The best shape of cluster for the t–J model on the square-octagon lattice at n = 1/2

Spin-½ electrons move on an infinite two-dimensional lattice with sites A, B, C and D in each cell, and the operators c are projected so that no site is doubly occupied. Each cell's bonds, with the far end's cell offset in brackets, are of two types:
  α (in squares): A–B, A–D, B–C, C–D
  β (between squares): A–C(1,0), B–D(0,1)
Each site has three bonds.

  H = Σ_bonds [−t T_ij + J(S_i·S_j − (1/4) n_i n_j)],

with T_ij = Σ_σ (c†_iσ c_jσ + h.c.), n_i = n_i↑ + n_i↓ and S_i the spin at i. Here t = 1 and J = 1.5. There are n = 1/2 electrons per site, or 2 per cell, and e is the ground-state energy per site.

Which of these clusters of five sites gives the highest lower bound on e? Sites are named by position, so B10 is site B of cell (1,0).
  (a) A00 A10 B10 C10 C20
  (b) A00 B00 A01 D01 C10
  (c) A00 B00 C00 B10 C10
  (d) A00 B00 C00 A01 D01
  (e) A00 B00 C00 D01 C10
  (f) A00 B00 C00 D00 D01

Bounds are rounded outwards (lower ones down, upper ones up), and a tiny safety margin can shift even round values. Gaps come from the printed numbers.

Averaging a ground state over the lattice's symmetries keeps its energy and gives equivalent terms equal means. All sites are equivalent. So if a cluster operator h has the same total coefficient, for each type of term, as one cell of H − μ Σ n_i, then 4e − 2μ = ⟨h⟩, which is at least the lowest level λ of h over all sectors of particle number and Sᶻ. Each bound has its own best μ, and a cluster's means refer to a mixture of the lowest states of h with the right density. A cell has four α bonds and two β bonds, so with the sites numbered as listed, equal weights are:
cluster | bonds | shape | weight of a bond (α, β) | of a site
(a) | α 23 34, β 14 25 | path | 2, 1 | 4/5
(b) | α 12 34, β 15 24 | path | 2, 1 | 4/5
(c) | α 12 23 45, β 15 | path | 4/3, 2 | 4/5
(d) | α 12 23 45, β 25 | tree | 4/3, 2 | 4/5
(e) | α 12 23, β 15 24 | tree | 2, 1 | 4/5
(f) | α 12 14 23 34, β 25 | 4-ring, one dangling site | 1, 2 | 4/5

Upper bounds come from trial states. Uncorrelated sites, filled at random, have energy −9/64. A Fermi sea with one fixed spin direction on each site (a net spin of 0.25 per site) gives e ≤ −0.7362. Separate strips holding 11/12 of the bonds, in matrix-product states of bond dimension 120, give e ≤ −1.0446. A gap is the distance from a lower bound to −1.0446, relative to the energy −9/64 + 1.0446 ≈ 0.9040 gained over the uncorrelated sites.

Each bound is at its best μ. N lists the particle numbers in one optimal mixture, with uncertified probabilities.
cluster | equal weights | optimized weights | gap | N | seconds
(a) | −1.4013 | −1.3007 | 28% | 2 (0.50), 3 (0.50) | 0.1
(b) | −1.3748 | −1.3156 | 30% | 2 (0.50), 3 (0.50) | 0.2
(c) | −1.3588 | −1.2998 | 28% | 2 (0.50), 3 (0.50) | 0.1
(d) | −1.3447 | −1.2653 | 24% | 2 (0.50), 3 (0.50) | 0.1
(e) | −1.3784 | −1.2705 | 25% | 2 (0.50), 3 (0.50) | 0.2
(f) | −1.2682 | −1.2355 | 21% | 2 (0.584), 3 (0.332), 4 (0.084) | 0.1

Cluster (f) is best either way. Here a cluster with more bonds always gives the better optimized bound. Reweighting helps (e) most, by 0.1079.

The weights of (b), at μ = −1.67, round to
  h = −2.53 T_12 − 1.47 T_34 − 0.79 T_15 − 1.21 T_24 + 3.6 S_1·S_2 + 2.4 S_3·S_4 + 1.19 S_1·S_5 + 1.81 S_2·S_4 − 0.86 n_1 n_2 − 0.64 n_3 n_4 − 0.28 n_1 n_5 − 0.47 n_2 n_4 + 1.82 n_1 + 2.11 n_2 + 0.85 n_3 + 1.6 n_4 + 0.3 n_5.
With 0, 1, 2, … electrons the lowest levels are about 0.00, −1.20, −1.922, −1.923, −1.67, −0.28. The proved minimum gives e ≥ [−1.9227 − 1.67 × 2]/4 ≥ −1.3157. A separate certificate, not shown, has less rounded coefficients, and its own minimum over all particle numbers gives −1.3156.

The weights of (d), at μ = −1.27, round to
  h = −2.55(T_12 + T_23)/2 − 1.45 T_45 − 2 T_25 + 3.26(S_1·S_2 + S_2·S_3)/2 + 2.74 S_4·S_5 + 3 S_2·S_5 − 0.97(n_1 n_2 + n_2 n_3)/2 − 0.53 n_4 n_5 − 0.75 n_2 n_5 + 0.32(n_1 + n_3)/2 + 2.16 n_2 + 0.78 n_4 + 1.82 n_5.
The levels are about 0.00, −1.49, −2.523, −2.519, −2.38, −1.31. The proved minimum gives e ≥ [−2.5232 − 1.27 × 2]/4 = −1.2658. A separate certificate with less rounded coefficients gives −1.2653.

For (f), at μ = −0.95, h is the sum over rows of the coefficient times the average of the operators.
operators | equal share | mean at equal shares (uncertified) | optimized coefficient, rounded
T_ij on α bonds, total −4:
  T_12, T_23 | 1/2 | 0.53 | −2.59
  T_14, T_34 | 1/2 | 0.61 | −1.41
S_i·S_j on α bonds, total 6:
  S_1·S_2, S_2·S_3 | 1/2 | −0.10 | 4.02
  S_1·S_4, S_3·S_4 | 1/2 | −0.07 | 1.98
n_i n_j on α bonds, total −1.5:
  n_1 n_2, n_2 n_3 | 1/2 | 0.21 | −1.83
  n_1 n_4, n_3 n_4 | 1/2 | 0.11 | 0.33
n_i, total 3.8:
  n_1, n_3 | 2/5 | 0.41 | 0.76
  n_2 | 1/5 | 0.65 | 2.57
  n_4 | 1/5 | 0.45 | −0.16
  n_5 | 1/5 | 0.59 | 0.63
The terms that leave no choice add −2 T_25 + 3 S_2·S_5 − 0.75 n_2 n_5.
The levels are about 0.00, −1.65, −3.040, −3.044, −3.046, −2.37. The proved minimum gives e ≥ [−3.0463 − 0.95 × 2]/4 ≥ −1.2366. A separate certificate with less rounded coefficients gives −1.2355. Equal weights let ⟨n_2⟩ exceed ⟨n_1⟩ by 0.24, and the optimum brings both to about 0.50.

The gap 0.1909 of (f) splits among the terms of H by the difference of their uncertified means:
term | coefficient per site | mean in the bound | in the best trial state | part of the gap
T_ij on α bonds | −1 | 0.5551 | 0.6197 | −0.065
T_ij on β bonds | −0.5 | 0.6782 | 0.2604 | 0.209
S_i·S_j on α bonds | 1.5 | −0.1099 | −0.1049 | 0.008
n_i n_j on α bonds | −0.375 | 0.2031 | 0.1766 | 0.010
S_i·S_j on β bonds | 0.75 | −0.0952 | −0.0357 | 0.045
n_i n_j on β bonds | −0.1875 | 0.1539 | 0.2370 | −0.016

Two shapes can share H, each adding its own λ. Pairing (f) with (a), (b), (c), (d) or (e) gains nothing at this precision.

Result: −1.2355 ≤ e ≤ −1.0446, a gap of 21%. The lower bound comes from the separate certificate for cluster (f). The best mean-field energy found, −0.7362, is too high by 0.3084 to 0.4993.

With J set to zero, the optimized bounds become (a) −1.0001, (b) −1.0774, (c) −1.0001, (d) −0.9553, (e) −0.9580 and (f) −0.9377, so the lead is unchanged.